Casimir bounds for Cu₆Cr₆ as a sawtooth ring of 6 triangles

Sites 1, 3, 5, 7, 9, 11 are Cu²⁺ (s = 1/2); sites 2, 4, 6, 8, 10, 12 are Cr³⁺ (s = 3/2). H = Σ J Sᵢ·Sⱼ over 18 bonds (model values, cm⁻¹):
J = 60 on 1–3, 1–11, 3–5, 5–7, 7–9, 9–11
J = 10 on 1–2, 1–12, 2–3, 3–4, 4–5, 5–6, 6–7, 7–8, 8–9, 9–10, 10–11, 11–12
Bound E₀, the lowest of its 262,144 energies, by splitting H into solvable pieces.

Bounds are rounded outwards (lower ones down, upper ones up). Gaps, the slack and its shares come from the printed numbers.

If H is a sum of pieces, E₀ is at least the sum of their lowest eigenvalues. S(A) sums the spins on the sites A, so S(A)² = Σ s(s+1) + 2Σ Sᵢ·Sⱼ. Two such spins of sizes a and b, coupled to c (written a ⊗ b → c), have S(A)·S(B) = [c(c+1) − a(a+1) − b(b+1)]/2. Images are under the 12 symmetries generated by (2 12)(3 11)(4 10)(5 9)(6 8) and (1 3)(4 12)(5 11)(6 10)(7 9).

Minimizing each bond, E₀ ≥ −12×10×(1/2)×(3/2 + 1) − 6×60×(1/2)×(1/2 + 1) = −420. That would need S₁·S(2,3,11,12) = −2×1.25 − 2×0.75 = −4, below its minimum −2.5.

A star is a site with some of its neighbours. A linear program shares the couplings among stars:
  10 S₁·S(2,3,11) ≥ −10×(1/2)×(5/2 + 1) = −17.5 [12 images]
  10 S₁·S(3,11) ≥ −10×(1/2)×(1 + 1) = −10; likewise S₃·S(1,5), S₅·S(3,7), S₇·S(5,9), S₉·S(7,11) and S₁₁·S(1,9)
Pairs in several pieces get their full J: 6×10 = 60 on 1–3 (and pairs equivalent by symmetry). So E₀ ≥ −12×17.5 − 6×10 = −270. Triangles such as S(1,2,3)² gain nothing.

S(A)², S(B)² and S(A)·S(B) commute, so mixed pieces are solvable too, bonded or not:
  10 S(1,3)·S(2,5,11) + 17.5 S(1,3)² is least at 1 ⊗ 5/2 → 3/2: 10×(−3.5) + 17.5×2 = 0 [6 images]
  2.5 S₁·S(3,11) − 10 S(3,11)² is least at 1/2 ⊗ 1 → 1/2: 2.5×(−1) − 10×2 = −22.5 [6 images]
Pairs in several pieces get their full J: 35 + 2×10 + 2×2.5 = 60 on 1–3; 2×10 − 20 = 0 on 1–5 (and pairs equivalent by symmetry). Subtract the squares' s(s+1) terms, 90×0.75 = 67.5. So E₀ ≥ −6×22.5 − 67.5 = −202.5.

Any state's mean energy bounds E₀ from above. A collinear state with 3, 7, 11 down frustrates 1–2, 1–12, 4–5, 5–6, 8–9, 9–10 and gives −6×15 − 6×7.5 + 6×7.5 = −90. In a coupled state Sᵢ acts as gᵢS(A) (projection theorem), with g = 1 at first. Joining A to B adds the energy K times the product S(A)·S(B), where K = Σ J gᵢgⱼ over the bonds between them:
  Align S(1,5) to 1: g = 1/2.
  Align S(7,11) to 1: g = 1/2.
  S₂ with S₁₂, 3/2 ⊗ 3/2 → 0: product (0 − 3.75 − 3.75)/2 = −3.75, K = 0, energy 0.
  S₆ with S₁₀, 3/2 ⊗ 3/2 → 0: product (0 − 3.75 − 3.75)/2 = −3.75, K = 0, energy 0.
  S(1,5) with S₃, 1 ⊗ 1/2 → 1/2: product (0.75 − 2 − 0.75)/2 = −1, K = 2×60×(1/2) = 60, energy −60; g scales by (2 − 1)/0.75 = 4/3 and −1/3.
  S(1,3,5) with S(7,11), 1/2 ⊗ 1 → 1/2: product (0.75 − 0.75 − 2)/2 = −1, K = 2×60×(1/2)×(2/3) = 40, energy −40; g scales by (0.75 − 1)/0.75 = −1/3 and 4/3.
  S(1,3,5,7,11) with S₉, 1/2 ⊗ 1/2 → 0: product (0 − 0.75 − 0.75)/2 = −0.75, K = 2×60×(2/3) = 80, energy −60.
  S₄ with S₈, 3/2 ⊗ 3/2 → 0: product (0 − 3.75 − 3.75)/2 = −3.75, K = 0, energy 0.
So E₀ ≤ −2×60 − 40 = −160, with S = 0.

method | certified E₀ | relative gap to −175.34
18 bonds | ≥ −420.00 | 140%
+ 72 stars | ≥ −270.00 | 54%
+ 6 triangles | ≥ −270.00 | 54%
12 pieces as above | ≥ −202.50 | 15%
SDP, ⟨O†O⟩ ≥ 0 for O linear in the spins (9 moments, <0.1 s) | ≥ −288.76 | 65%
SDP, O quadratic (187 moments, 0.1 s) | ≥ −181.16 | 3.3%
collinear | ≤ −90.00 | 49%
coupled | ≤ −160.00 | 8.7%
matrix-product state (80 multiplets kept, S = 0, 3 s) | ≤ −175.34 | 0

Uncertified ⟨Sᵢ·Sⱼ⟩, averaged over images, in the matrix-product state (coupled state in brackets): −0.12 (0.00) on 1–2, −0.45 (−0.44) on 1–3. The last split's slack, −175.34 + 202.5 = 27.16, divides among its pieces by how far their means in that state (from unrounded correlations) exceed their minima:
piece | mean | minimum | share with images
10 S(1,3)·S(2,5,11) + 17.5 S(1,3)² | 3.06 | 0 | 68%
2.5 S₁·S(3,11) − 10 S(3,11)² | −21.03 | −22.5 | 32%